Frustrating spins 1/2 on a polyhedron of 12 triangles and 2 quadrilaterals

All 10 sites have spin s = 1/2. H = Σ J Sᵢ·Sⱼ over 22 bonds:
J = 1 on 1–3, 1–5, 2–3, 2–5, 3–4, 3–6, 4–5, 4–7, 4–9, 5–6, 6–7, 6–9, 7–8, 7–10, 8–9, 9–10
J = x on 1–2, 2–6, 3–7, 5–9, 6–8, 8–10
As x rises from 0, bound the first point x* at which the ground state's total spin changes.

Bounds are rounded outwards (lower ones down, upper ones up), and the intercepts and slopes of the states' lines are rounded up. Percentages come from the printed bounds.

Write H = A + xB. For x ≤ 0, Lieb–Mattis applies to the sublattices {1,2,4,6,8,10} and {3,5,7,9}, of spins 6×1/2 = 3 and 4×1/2 = 2, so S = 1. Let E be the lowest energy with S = 1, and F that of the other 5 sectors. Certified diagonalization (<0.1 s) gives, at x = 0:
S | multiplets | energy ≥ | slope ⟨B⟩ ≤
0 | 42 | −5.284 | 0.942
1 | 90 | −5.831 | 1.312
2 | 75 | −4.406 | 1.370
3 | 35 | −2.375 | 1.368
4 | 9 | 0.381 | 1.405
The one sector left out has energy ≥ 3.999.

Split B into solvable pieces, with S(…) summing spins:
  S₂·S(1,6) ≥ −(1/2)×(1 + 1) = −1; likewise S₈·S(6,10)
  S₃·S₇ ≥ −(1/2)×(1/2 + 1) = −0.75; likewise S₅·S₉
So B ≥ −2×1 − 2×0.75 = −3.5. By Weyl, F ≥ −5.284 − 3.5x while E's state at x = 0 gives E ≤ −5.83 + 1.312x, so x* ≥ 0.546/4.812 ≥ 0.113.

E and F are concave, so they lie above their chords and below their states' lines ⟨A⟩ + x⟨B⟩. The spin holds while one of E's lines is under F's chords, and has changed once one of F's lines is under E's chords. A coarse scan first finds the spin changed at x = 1, so start there.
x = 1: E ≥ −4.666 with line −5.494 + 0.829x, and F ≥ −4.921 (S = 0) with line −4.19 − 0.73x.
  −5.83 + 1.312x minus F's chord is −0.546 at 0 and 0.403 at 1, so x* ≥ 1×0.546/0.949 ≥ 0.57.
  −4.19 − 0.73x minus E's chord is 1.641 at 0 and −0.254 at 1, so x* ≤ 1×1.641/1.895 ≤ 0.87.
x = 0.7: E ≥ −4.968 with line −5.748 + 1.117x, and F ≥ −4.843 (S = 0) with line −4.919 + 0.11x.
  [0, 0.7] is safe: at worst, at 0.7, −4.966 < −4.843.
  −5.748 + 1.117x minus F's chord is −0.1231 at 0.7 and 0.29 at 1, so x* ≥ 0.7 + 0.3×0.1231/0.4131 ≥ 0.789.
  −4.919 + 0.11x minus E's chord is 0.126 at 0.7 and −0.143 at 1, so x* ≤ 0.7 + 0.3×0.126/0.269 ≤ 0.841.
x = 0.87: E ≥ −4.787 with line −5.659 + 1.004x, and F ≥ −4.857 (S = 0) with line −4.606 − 0.287x.
  −5.659 + 1.004x minus F's chord is −0.1132 at 0.7 and 0.07148 at 0.87, so x* ≥ 0.7 + 0.17×0.1132/0.18468 ≥ 0.804.
  −4.606 − 0.287x minus E's chord is 0.1611 at 0.7 and −0.06869 at 0.87, so x* ≤ 0.7 + 0.17×0.1611/0.22979 ≤ 0.820.
x = 0.81: E ≥ −4.8479 with line −5.6992 + 1.0512x, and F ≥ −4.8438 (S = 0) with line −4.7374 − 0.1312x.
  [0.7, 0.81] is safe: at worst, at 0.81, −4.847 < −4.844.
  −5.6992 + 1.0512x minus F's chord is −0.003928 at 0.81 and 0.072344 at 0.87, so x* ≥ 0.81 + 0.06×0.003928/0.076272 ≥ 0.8130.
  −4.7374 − 0.1312x minus E's chord is 0.004228 at 0.81 and −0.064544 at 0.87, so x* ≤ 0.81 + 0.06×0.004228/0.068772 ≤ 0.8137.

So 0.8130 ≤ x* ≤ 0.8137. The width is 0.086% of the lower end, and Weyl's bound reached 14% of that end. To first order in x, S = 0 would cross at (−5.284 + 5.831)/(1.312 − 0.942) ≈ 1.48. Classical spins start to cant near 0.628. Further diagonalization finds a ground state with S = 0 at x = 0.816, 1, 1.5, 2, 3, 5 and 10.